Bounds on the charge dispersion of a superconducting island with Josephson energy −2 cos φ + 20 cos 4φ − 4 cos 6φ

A superconducting island has H = 4(n − g)² + V in units of its charging energy e²/2C, with V = −2 cos φ + 20 cos 4φ − 4 cos 6φ. The phase φ has period 2π, and n = −i d/dφ counts Cooper pairs, with no cut-off. The offset charge is g. Bound the charge dispersion, Δ, which is the ground energy at g = ½ minus that at g = 0.

Bounds, including derived ones, are rounded outwards (lower ones down, upper ones up). The relative width of Δ's interval comes from the printed numbers.

Gauging g away makes ψ periodic at g = 0 and antiperiodic at g = ½. Let E₀ be the lowest periodic level, and E₊ and E₋ the lowest even and odd antiperiodic ones, so that Δ = min(E₊, E₋) − E₀. In z = cos φ, V = −128z⁶ + 352z⁴ − 232z² − 2z + 24. Each of these states has the sign of a known function G, so μₜ = ∫zᵗ Gψ dφ are moments of a positive measure (Handy and Bessis). Write (H − E)Gh = GR, with primes for d/dz. Then ∫GRψ = 0 for h = zᵗ is their recursion, and their Hankel minors are nonnegative.
For E₀, with G = 1 and μ₀ = 1:
  R = (4z² − 4)h″ + 4zh′ + (−128z⁶ + 352z⁴ − 232z² − 2z + 24 − E)h
  −128μₜ₊₆ + 352μₜ₊₄ − 232μₜ₊₂ − 2μₜ₊₁ + [4(t² + 6) − E]μₜ − 4t(t − 1)μₜ₋₂ = 0
  μ₆ = (24 − E − 2μ₁ − 232μ₂ + 352μ₄)/128
  μ₇ = (28μ₁ − Eμ₁ − 2μ₂ − 232μ₃ + 352μ₅)/128
  μ₈ = (232 − 11E − 22μ₁ − 2392μ₂ − 4Eμ₂ − 8μ₃ + 2944μ₄)/512
  μ₄μ₆ − μ₅² = (24μ₄ − Eμ₄ − 2μ₁μ₄ − 232μ₂μ₄ + 352μ₄² − 128μ₅²)/128 ≥ 0
For E₊, with G = cos(φ/2) and μ₀ = 1:
  R = (4z² − 4)h″ + (8z − 4)h′ + (−128z⁶ + 352z⁴ − 232z² − 2z + 25 − E)h
  −128μₜ₊₆ + 352μₜ₊₄ − 232μₜ₊₂ − 2μₜ₊₁ + [(4t² + 4t + 25) − E]μₜ − 4tμₜ₋₁ − 4t(t − 1)μₜ₋₂ = 0
  μ₆ = (25 − E − 2μ₁ − 232μ₂ + 352μ₄)/128
  μ₇ = (−4 + 33μ₁ − Eμ₁ − 2μ₂ − 232μ₃ + 352μ₅)/128
  μ₈ = (243 − 11E − 54μ₁ − 2356μ₂ − 4Eμ₂ − 8μ₃ + 2944μ₄)/512
  μ₄μ₆ − μ₅² = (25μ₄ − Eμ₄ − 2μ₁μ₄ − 232μ₂μ₄ + 352μ₄² − 128μ₅²)/128 ≥ 0
For E₋, with G = sin(φ/2) and μ₀ = 1:
  R = (4z² − 4)h″ + (8z + 4)h′ + (−128z⁶ + 352z⁴ − 232z² − 2z + 25 − E)h
  −128μₜ₊₆ + 352μₜ₊₄ − 232μₜ₊₂ − 2μₜ₊₁ + [(4t² + 4t + 25) − E]μₜ + 4tμₜ₋₁ − 4t(t − 1)μₜ₋₂ = 0
  μ₆ = (25 − E − 2μ₁ − 232μ₂ + 352μ₄)/128
  μ₇ = (4 + 33μ₁ − Eμ₁ − 2μ₂ − 232μ₃ + 352μ₅)/128
  μ₈ = (243 − 11E + 10μ₁ − 2356μ₂ − 4Eμ₂ − 8μ₃ + 2944μ₄)/512
  μ₄μ₆ − μ₅² = (25μ₄ − Eμ₄ − 2μ₁μ₄ − 232μ₂μ₄ + 352μ₄² − 128μ₅²)/128 ≥ 0

An h with R > 0 contradicts this, and so excludes E. For G = 1 and E = −4.7,
  h = z⁸ + 0.4z⁷ − 1.3z⁶ − z⁵ − 1.5z⁴ + 0.4z³ + 1.8z² + 0.38z + 0.52
  h′ = 8z⁷ + 2.8z⁶ − 7.8z⁵ − 5z⁴ − 6z³ + 1.2z² + 3.6z + 0.38
  h″ = 56z⁶ + 16.8z⁵ − 39z⁴ − 20z³ − 18z² + 2.4z + 3.6
  R = −128z¹⁴ − 51.2z¹³ + 518.4z¹² + 268.8z¹¹ − 497.6z¹⁰ − 498z⁹ − 172.9z⁸ + 416.64z⁷ + 468.53z⁶ − 151.94z⁵ − 218.41z⁴ + 14.12z³ + 31.06z² + 1.786z + 0.524
R is positive for −1 < z < 1, with minimum 0.060 at z ≈ 0.944. As h > 0 too, the local energy E + R/h exceeds E, and E₀ > −4.7 (Barta).
For G = 1 and E = −2.4,
  h = −z⁸ − z⁷ + 1.3z⁶ + 2.5z⁵ + 1.7z⁴ − 1.16z³ − 2.05z² − 0.7z − 0.5
  h′ = −8z⁷ − 7z⁶ + 7.8z⁵ + 12.5z⁴ + 6.8z³ − 3.48z² − 4.1z − 0.7
  h″ = −56z⁶ − 42z⁵ + 39z⁴ + 50z³ + 20.4z² − 6.96z − 4.1
  R = 128z¹⁴ + 128z¹³ − 518.4z¹² − 672z¹¹ + 472z¹⁰ + 1262.48z⁹ + 278.8z⁸ − 1123.72z⁷ − 611.48z⁶ + 503.32z⁵ + 299.6z⁴ − 105.884z³ − 51.12z² + 7.56z + 3.2
R is positive for −1 < z < 1, with minimum 0.17 at z ≈ 0.822. Here h < 0, so the local energy E + R/h is below E, and E₀ < −2.4.
For G = cos(φ/2) and E = −4.5,
  h = z⁸ + 4z⁷ − z⁶ − 5.4z⁵ − 8z⁴ − 0.5z³ + 9.5z² + 0.2z + 2.73
  h′ = 8z⁷ + 28z⁶ − 6z⁵ − 27z⁴ − 32z³ − 1.5z² + 19z + 0.2
  h″ = 56z⁶ + 168z⁵ − 30z⁴ − 108z³ − 96z² − 3z + 19
  R = −128z¹⁴ − 512z¹³ + 480z¹² + 2099.2z¹¹ + 440z¹⁰ − 2766.8z⁹ − 3490.5z⁸ + 2035.2z⁷ + 4327.86z⁶ − 1252.9z⁵ − 1890.04z⁴ + 455.85z³ + 264.49z² − 61.96z + 3.735
R is positive for −1 < z < 1, with minimum 0.10 at z ≈ 0.654. Also h > 0, so E₊ > −4.5.
For G = cos(φ/2) and E = −2,
  h = −z⁸ − 10z⁷ + 20z⁵ + 10z⁴ − 8z³ − 7.5z² − 5.2z − 2.47
  h′ = −8z⁷ − 70z⁶ + 100z⁴ + 40z³ − 24z² − 15z − 5.2
  h″ = −56z⁶ − 420z⁵ + 400z³ + 120z² − 48z − 15
  R = 128z¹⁴ + 1280z¹³ − 352z¹² − 6080z¹¹ − 1048z¹⁰ + 10386z⁹ + 4185z⁸ − 9268.4z⁷ − 4179.84z⁶ + 4625.6z⁵ + 1556.56z⁴ − 1138.6z³ − 183.06z² + 74.94z + 14.11
R is positive for −1 < z < 1, with minimum 0.25 at z ≈ 0.481. Here h changes sign at z ≈ −0.688. Kept only where h < 0, so that hR < 0, the test function is a trial state of energy below E, so E₊ < −2.
Together these prove only E₊ − E₀ < 2.7. The table has the best bounds found as more moments are used, each with an exactly checked h. Diagonalization guides the search for E.

moments up to | E₀ | E₊ | E₋ | Δ | seconds
z⁶ | [−22.2, 24.2] | [−21.2, 25.1] | [−21.3, 25.1] | ≤ 47.3 | 0.09
z⁸ | [−20.8, 17.9] | [−19.9, 17.8] | [−18.8, 21.0] | ≤ 38.6 | 0.08
z¹⁰ | [−8.2, 3.8] | [−8.0, 2.1] | [−5.7, 5.2] | ≤ 10.3 | 0.09
z¹² | [−6.7, −0.1] | [−5.9, 0.4] | [−4.2, 1.4] | ≤ 7.1 | 0.1
z¹⁶ | [−3.75, −3.37] | [−3.41, −3.23] | [−1.61, −1.48] | ≤ 0.52 | 0.1
z²⁰ | [−3.5718, −3.5632] | [−3.3231, −3.3176] | [−1.556, −1.544] | [0.2401, 0.2542] | 0.2
z²⁴ | [−3.56768, −3.56742] | [−3.32045, −3.32016] | [−1.54979, −1.54941] | [0.24697, 0.24752] | 0.3
z²⁸ | [−3.5675522, −3.5675470] | [−3.3203102, −3.3203056] | [−1.5496038, −1.5495993] | [0.2472368, 0.2472466] | 0.6

The last interval for Δ has a width of 4.0×10⁻⁵ times its midpoint. At g = ½ the ground state is even about φ = 0 in this gauge, and the first excitation energy lies in [1.7707018, 1.7707109].

The same method gives Δ as the capacitance is scaled, with V and the unit of energy kept.

factor | Δ
0.5 | [1.107308, 1.107392]
1 | [0.2472368, 0.2472466]
2 | [0.0136552, 0.0136572]
3 | [0.0007696090, 0.0007696101]